Weighted cluster bounds for the extended Hubbard model of poly(1,3-cyclobutadienylene 2,5-pyrrolylene)

An infinite chain of C8H5N units is modelled by one π orbital on each of the sites A, B, C, D, E, F, G, L (carbon); M (NH). Each cell's bonds, with the far end's cell offset in brackets, are of five types:
  α: E–F, G–L, with t = 2.6
  β: A–B, A–D, B–C, C–D, with t = 2.4
  γ: C–E, L–A(1), with t = 2.2
  δ: F–G, with t = 2.2
  ζ: E–M, L–M, with t = 2.1
Coordination numbers are 3 for A, C, E and L, and 2 for B, D, F, G and M.

  H = Σ_bonds [−t T_ij + V q_i q_j] + Σ_sites [(U/2) q_i² + ε q_i],

with T_ij = Σ_σ (c†_iσ c_jσ + h.c.) and q_i = n_i − Z_i. Here V = 3 and U = 10; ε = 0, Z = 1 on A, B, C, D, E, F, G and L; ε = −1, Z = 2 on M. Energies are in eV. There are n = 10/9 electrons per site, or 10 per cell, and e is the ground-state energy per site. How well do clusters of 2 to 8 sites bound e from below?

Bounds are rounded outwards (lower ones down, upper ones up), and levels are rounded down unless marked “about”. Unless stated otherwise, gaps and percentages come from the printed numbers.

Single bonds. Sharing each site's terms equally among its bonds writes H − μ Σ q_i, with μ = 3, as a sum of two-site operators h.
  α, 2 per cell (1 = E, 2 = F): h = −2.6 T_12 + 3 q_1 q_2 + (5/3) q_1² + 2.5 q_2² − q_1 − 1.5 q_2. With N = 0 to 4 electrons the lowest levels are 29/3, 10/3 − (1/15)√1621 ≥ 0.6492, −4.6684, −1.7721 and 14/3.
  β, 4 per cell (1 = A, 2 = B): h = −2.4 T_12 + 3 q_1 q_2 + (5/3) q_1² + 2.5 q_2² − q_1 − 1.5 q_2. The levels are 29/3, 10/3 − (2/15)√349 ≥ 0.8424, −4.2723, −1.5725 and 14/3.
  γ, 2 per cell (1 = C, 2 = E): h = −2.2 T_12 + 3 q_1 q_2 + (5/3)(q_1² + q_2²) − (q_1 + q_2). The levels are 25/3, 7/15, −4.2365, −23/15 and 13/3.
  δ, 1 per cell (1 = F, 2 = G): h = −2.2 T_12 + 3 q_1 q_2 + 2.5(q_1² + q_2²) − 1.5(q_1 + q_2). The levels are 11, 1.8, 1 − 0.2√509 ≥ −3.5123, −1.2 and 5.
  ζ, 2 per cell (1 = E, 2 = M): h = −2.1 T_12 + 3 q_1 q_2 + (5/3) q_1² + 2.5 q_2² − q_1 − 2 q_2. The levels are 68/3, 9.2401, 0.0730, −1.2797 and 2/3.
A cell has ⟨Σ q_i⟩ = 0, so e ≥ [2 × (−4.6684) + 4 × (−4.2723) + 2 × (−4.2365) − 3.5123 + 2 × (−1.2797)]/9 = −4.5523.

Upper bounds come from trial states. Uncorrelated sites, filled at random so as to minimize just the on-site terms, have energy 0. A Hartree–Fock state (local spins up to 0.39, a net spin of 0.02 per site) gives e ≤ −1.3822. Matrix-product states of bond dimension 16, 40 and 100 give e ≤ −1.6101, −1.6173 and −1.6180. A gap is the distance from a lower bound to −1.6180, relative to the energy 1.6180 gained over the uncorrelated sites.

Anderson's clusters. Averaging a ground state over the lattice's symmetries keeps its energy and gives equivalent terms equal means. The equivalent sites are A ~ C, B ~ D, E ~ L and F ~ G. So if a cluster operator h has the same total coefficient, for each type of term, as one cell of H − μ Σ q_i, then 9e = ⟨h⟩, which is at least the lowest level λ of h over all sectors of particle number and Sᶻ. Each bound has its own best μ, and a cluster's means refer to a mixture of the lowest states of h with the right density. Several clusters (I, II, …) may share h, and then their λ add. In equal sharing, each of them counts once for every symmetric copy that it has per cell. The table gives the lower bound on e when each total is shared equally, and when the shares are optimized. Sites are named by position, so B1 is site B of cell 1.
row | sites | shape | bonds | largest sector | equal weights | optimized | gap | seconds
(a) | E0 F0 G0; B0 C0 E0; E0 F0 M0 | path; path; path | 1α 1δ; 1β 1γ; 1α 1ζ | 9 | −3.1009 | −2.8674 | 77% | 0.5
(b) | E0 F0 G0; B0 C0 E0; E0 L0 M0 | path; path; path | 1α 1δ; 1β 1γ; 2ζ | 9 | −3.1890 | −2.8928 | 79% | 0.4
(c) | C0 E0 F0 M0; A0 B0 C0 D0; E0 F0 G0 L0 | star; 4-ring; path | 1α 1γ 1ζ; 4β; 2α 1δ | 36 | −2.2854 | −2.0473 | 27% | 0.5
(d) | B0 C0 E0 F0 M0; E0 F0 G0 L0 M0; A0 B0 C0 D0 E0 | tree; 5-ring; 4-ring, one dangling site | 1α 1β 1γ 1ζ; 2α 1δ 2ζ; 4β 1γ | 100 | −2.3595 | −1.9147 | 18% | 2
(e) | C0 E0 F0 G0 M0; A0 B0 C0 D0 E0; E0 F0 G0 L0 M0 | tree; 4-ring, one dangling site; 5-ring | 1α 1γ 1δ 1ζ; 4β 1γ; 2α 1δ 2ζ | 100 | −2.1668 | −1.8928 | 17% | 1
(f) | B0 C0 E0 F0 G0 M0; A0 B0 C0 D0 E0 F0; C0 E0 F0 G0 L0 M0 | tree; 4-ring, two dangling sites; 5-ring, one dangling site | 1α 1β 1γ 1δ 1ζ; 1α 4β 1γ; 2α 1γ 1δ 2ζ | 400 | −2.1469 | −1.7604 | 8.8% | 12
(g) | B0 C0 E0 F0 G0 M0; L0 A1 B1 C1 D1 E1; C0 E0 F0 G0 L0 M0 | tree; 4-ring, two dangling sites; 5-ring, one dangling site | 1α 1β 1γ 1δ 1ζ; 4β 2γ; 2α 1γ 1δ 2ζ | 400 | −2.3674 | −1.7317 | 7.0% | 9
(h) | B0 C0 E0 F0 G0 L0 M0; A0 B0 C0 D0 E0 F0 G0 | 5-ring, two dangling sites; 4-ring, three dangling sites | 2α 1β 1γ 1δ 2ζ; 1α 4β 1γ 1δ | 1225 | −2.0743 | −1.7459 | 7.9% | 8
(i) | B0 C0 E0 F0 G0 L0 M0; A0 B0 C0 D0 E0 F0 M0 | 5-ring, two dangling sites; 4-ring, three dangling sites | 2α 1β 1γ 1δ 2ζ; 1α 4β 1γ 1ζ | 1225 | −2.0454 | −1.7341 | 7.2% | 9
(j) | A0 B0 C0 D0 E0 F0 G0 M0; B0 C0 D0 E0 F0 G0 L0 M0 | 4-ring, four dangling sites; 5-ring, three dangling sites | 1α 4β 1γ 1δ 1ζ; 2α 2β 1γ 1δ 2ζ | 4900 | −1.9376 | −1.7082 | 5.6% | 37
With equal weights (d) and (g) each lose to some smaller cluster. Optimized, (d) with 5 sites beats every equal-weight row.

Number the sites as listed, from 1. Row (b) has bonds α 12, δ 23 in I, β 12, γ 23 in II and ζ 13 23 in III. Its optimized weights, at μ = 1.12, round to
  h on I = −5.2 T_12 − 2.2 T_23 + 7.56 q_1² + 10.06 q_2² − 0.06 q_3² + 6 q_1 q_2 + 3 q_2 q_3 − 4.17 q_1 − 2.61 q_2 + 0.37 q_3.
  h on II = −9.6 T_12 − 4.4 T_23 + 10 q_2² + 10 q_1² + 0.39 q_3² + 12 q_1 q_2 + 6 q_2 q_3 − 2.24 q_2 − 2.24 q_1 + 0.19 q_3.
  h on III = −4.2(T_13 + T_23)/2 + 2.05(q_1² + q_2²)/2 + 5 q_3² + 6(q_1 q_3 + q_2 q_3)/2 − 2.12 q_3 + 1.74(q_1 + q_2)/2.
With 0, 1, 2, … electrons the lowest levels are about 32.97, 7.56, −6.921, −6.918, −6.915, 0.71, 20.15 on I; 42.68, 4.98, −17.228, −17.231, −17.228, 0.81, 34.10 on II; 36.55, 12.93, −1.31, −1.886, −1.886, 0.07, 3.79 on III. The proved minima give e ≥ [−6.9206 − 17.2315 − 1.8863]/9 ≥ −2.8932. A separate certificate, not shown, has less rounded coefficients, and its own minima over all particle numbers give −2.8928.

Row (c) has bonds α 23, γ 12, ζ 24 in I, β 12 14 23 34 in II and α 12 34, δ 23 in III. In its certificate, at μ = 0.97, h is the sum over rows of the coefficient times the average of the operators.
operators | equal share | mean at equal shares (uncertified) | optimized coefficient, rounded
T_ij on α bonds, total −5.2:
  I: T_23 | 1/2 | 0.54 | −3.12
  III: T_12, T_34 | 1/2 | 0.99 | −2.08
q_i² on A and C, total 10:
  I: q_1² | 1/2 | 0.37 | 6.42
  II: q_1², q_3² | 1/2 | 0.21 | 3.58
q_i² on E and L, total 10:
  I: q_2² | 1/2 | 0.43 | 9.47
  III: q_1², q_4² | 1/2 | 0.14 | 0.53
q_i² on F and G, total 10:
  I: q_3² | 1/2 | 0.06 | −0.21
  III: q_2², q_3² | 1/2 | 0.38 | 10.21
q_i q_j on α bonds, total 6:
  I: q_2 q_3 | 1/2 | −0.04 | 3.04
  III: q_1 q_2, q_3 q_4 | 1/2 | −0.11 | 2.96
q_i on A and C, total −1.94:
  I: q_1 | 1/2 | 0.12 | 0.04
  II: q_1, q_3 | 1/2 | 0.00 | −1.98
q_i on E and L, total −1.94:
  I: q_2 | 1/2 | 0.004 | −0.98
  III: q_1, q_4 | 1/2 | 0.00 | −0.96
q_i on F and G, total −1.94:
  I: q_3 | 1/2 | 0.01 | −0.06
  III: q_2, q_3 | 1/2 | 0.00 | −1.88
The terms that leave no choice add −4.4 T_12 − 4.2 T_24 + 5 q_4² + 6 q_1 q_2 + 6 q_2 q_4 − 1.97 q_4 on I; −9.6(T_12 + T_14 + T_23 + T_34)/4 + 10(q_2² + q_4²)/2 + 12(q_1 q_2 + q_1 q_4 + q_2 q_3 + q_3 q_4)/4 − 1.94(q_2 + q_4)/2 on II; −2.2 T_23 + 3 q_2 q_3 on III.
The levels are about 61.66, 27.41, 5.54, −3.66, −8.216, −8.208, −7.82, 2.62, 23.72 on I; 29.50, 14.07, 1.16, −5.00, −7.083, −6.98, −2.77, 8.18, 21.66 on II; 19.54, 6.71, −0.95, −2.16, −3.134, −3.133, −2.93, 2.90, 13.86 on III. The proved minima give e ≥ [−8.2159 − 7.0833 − 3.1344]/9 ≥ −2.0482. A separate certificate with less rounded coefficients gives −2.0473. Equal weights let ⟨T_12⟩ in III exceed ⟨T_23⟩ in I by 0.45, and the optimum brings both to about 1.13.

Reweighting (c) gains 0.2381, or 36% of its gap at equal weights. By the unrounded bounds of separate runs, reweighting only q_i² gives 90% of that gain, only q_i gives 11%, only T_ij gives 5% and only q_i q_j gives 4%. Reweighting all but q_i² gives 16%, all but q_i gives 96%, all but T_ij gives 98% and all but q_i q_j gives over 99%.

The gap 0.4293 of (c) splits among the terms of H by the difference of their uncertified means:
term | coefficient per site | mean in the bound | in the best trial state | part of the gap
T_ij on α bonds | −26/45 | 1.1256 | 1.3804 | −0.147
T_ij on β bonds | −16/15 | 0.9316 | 0.8407 | 0.097
T_ij on γ bonds | −22/45 | 1.3097 | 0.6816 | 0.307
T_ij on δ bonds | −11/45 | 1.2631 | 0.8319 | 0.105
T_ij on ζ bonds | −7/15 | 0.6529 | 0.5471 | 0.049
q_i² on A and C | 10/9 | 0.2279 | 0.2393 | 0.013
q_i² on B and D | 10/9 | 0.2279 | 0.1804 | −0.053
q_i² on E and L | 10/9 | 0.3591 | 0.3036 | −0.062
q_i² on F and G | 10/9 | 0.2700 | 0.2813 | 0.013
q_i² on M | 5/9 | 0.1183 | 0.1371 | 0.010
q_i q_j on α bonds | 2/3 | −0.1427 | −0.1756 | −0.022
q_i q_j on β bonds | 4/3 | −0.1028 | −0.0806 | 0.030
q_i q_j on γ bonds | 2/3 | −0.1607 | −0.0696 | 0.061
q_i q_j on δ bonds | 1/3 | −0.1545 | −0.0930 | 0.021
q_i q_j on ζ bonds | 2/3 | −0.0636 | −0.0557 | 0.005
q_i on M | −1/9 | −0.1151 | −0.1324 | 0.002

Result: −1.7082 ≤ e ≤ −1.6180 eV, a gap of 5.6%. The lower bound comes from row (j), by a separate certificate that is not shown. The best mean-field energy found, −1.3822, is too high by 0.2358 to 0.3260.